The Neumann gap of a polyomino of 19 squares

· · · · A · · ·
· · · · B · · ·
C D E F G · · H
· · · I J K L M
· N O P Q · · ·
R S · · · · · ·

With ∂ψ/∂n = 0 on the boundary of these 19 unit squares, the continuum −∇² has λ₁ = 0. Bound λ₂. How good are the upper bounds from its area and moments?

Bounds are rounded outwards (lower ones down, upper ones up). Widths and ratios come from the printed bounds.

Let m be the mean of ψ on a square. Over adjacent pairs, Σ(m − m′)² ≤ ∫|∇ψ|², and the variance within the squares is at most ∫|∇ψ|²/π². Adding the variances between and within them gives 1/λ₂ ≤ 1/a + 1/π², where a is the gap of the squares' graph Laplacian.

Dropping GJ and PQ leaves a tree. Join every pair of squares by its path. By Cauchy–Schwarz, 19/a is at most the largest total length of the paths through one link.

link | smaller side | sizes | each side's summed distances to it | total length
FI | ABCDEFG | 7, 12 | 12, 32 | 7×12 + 12×12 + 7×32 = 452
IJ | HJKLMQ | 6, 13 | 11, 34 | 6×13 + 13×11 + 6×34 = 425
IP | NOPRS | 5, 14 | 10, 36 | 5×14 + 14×10 + 5×36 = 390
OP | NORS | 4, 15 | 6, 50 | 4×15 + 15×6 + 4×50 = 350
JK | HKLM | 4, 15 | 6, 48 | 4×15 + 15×6 + 4×48 = 342
NO | NRS | 3, 16 | 3, 65 | 3×16 + 16×3 + 3×65 = 291
KL | HLM | 3, 16 | 3, 63 | 3×16 + 16×3 + 3×63 = 285
EF | CDE | 3, 16 | 3, 50 | 3×16 + 16×3 + 3×50 = 246
FG | ABG | 3, 16 | 3, 50 | 3×16 + 16×3 + 3×50 = 246
NS | RS | 2, 17 | 1, 81 | 2×17 + 17×1 + 2×81 = 213
LM | HM | 2, 17 | 1, 79 | 2×17 + 17×1 + 2×79 = 209
BG | AB | 2, 17 | 1, 66 | 2×17 + 17×1 + 2×66 = 183
DE | CD | 2, 17 | 1, 66 | 2×17 + 17×1 + 2×66 = 183
RS | R | 1, 18 | 0, 98 | 18 + 98 = 116
HM | H | 1, 18 | 0, 96 | 18 + 96 = 114
AB | A | 1, 18 | 0, 83 | 18 + 83 = 101
CD | C | 1, 18 | 0, 83 | 18 + 83 = 101
JQ | Q | 1, 18 | 0, 57 | 18 + 57 = 75

So a ≥ 19/452 and λ₂ ≥ 0.0418. The full Laplacian has the diagonal (1, 2, 1, 2, 2, 3, 3, 1, 3, 4, 2, 2, 2, 2, 2, 3, 2, 1, 2). With 0.0969 taken off it, the pivots are 0.903, 0.796, 0.903, 0.796, 0.647, 1.36, 0.909, 0.903, 1.57, 0.712, 0.498, −0.104, 10.4, 1.90, 1.38, 2.18, 2.29, 0.903, 0.00037. Only L's is negative, so a > 0.0969 and λ₂ ≥ 0.0959. From above, try a bilinear ψ with these corner values:

  ·   ·   ·   ·  −3  −3   ·   ·   ·
  ·   ·   ·   ·  −3  −3   ·   ·   ·
 −2  −2  −1  −1  −2  −3   · −19 −19
 −2  −2  −1   0  −1  −4 −11 −17 −19
  ·  17  14   6   1  −3 −11 −16 −18
 21  19  16   8   2   0   ·   ·   ·
 21  20  19   ·   ·   ·   ·   ·   ·

Summed from A to S, ∫|∇ψ|² = (0 + 4 + 0 + 6 + 4 + 12 + 28 + 16 + 166 + 88 + 340 + 184 + 30 + 78 + 408 + 196 + 82 + 16 + 52)/6 = 285, ∫ψ² = (324 + 274 + 144 + 84 + 22 + 42 + 238 + 12328 + 160 + 154 + 2062 + 6898 + 11040 + 9840 + 4560 + 748 + 40 + 14770 + 12346)/36 = 12679/6 and ∫ψ = −1/4. Without its mean, ψ gives λ₂ ≤ 0.135. On triangles of diameter h, Crouzeix–Raviart elements with Liu's correction, and conforming linear ones, give these lower and upper bounds:

h | edges | lower | upper | width/upper | time
1 | 132 | 0.108 | 0.135 | 20% | 7 ms
1/2 | 492 | 0.114 | 0.126 | 9.5% | 10 ms
1/4 | 1896 | 0.1177 | 0.1221 | 3.6% | 30 ms
1/8 | 7440 | 0.1189 | 0.1207 | 1.5% | 0.2 s (also bounding λ₃ to λ₆)

From the picture's lower left corner, the centroid is (141/38, 101/38), the variances of x and y are 18865/4332 and 7321/4332, and their covariance is 292/361. So 4x + y, less its mean, gives λ₂ ≤ 0.219, which is 1.8 times the table's 0.1207. The disc of equal area (Szegő–Weinberger) gives 1.8412²π/19 ≤ 0.561, or 4.6 times.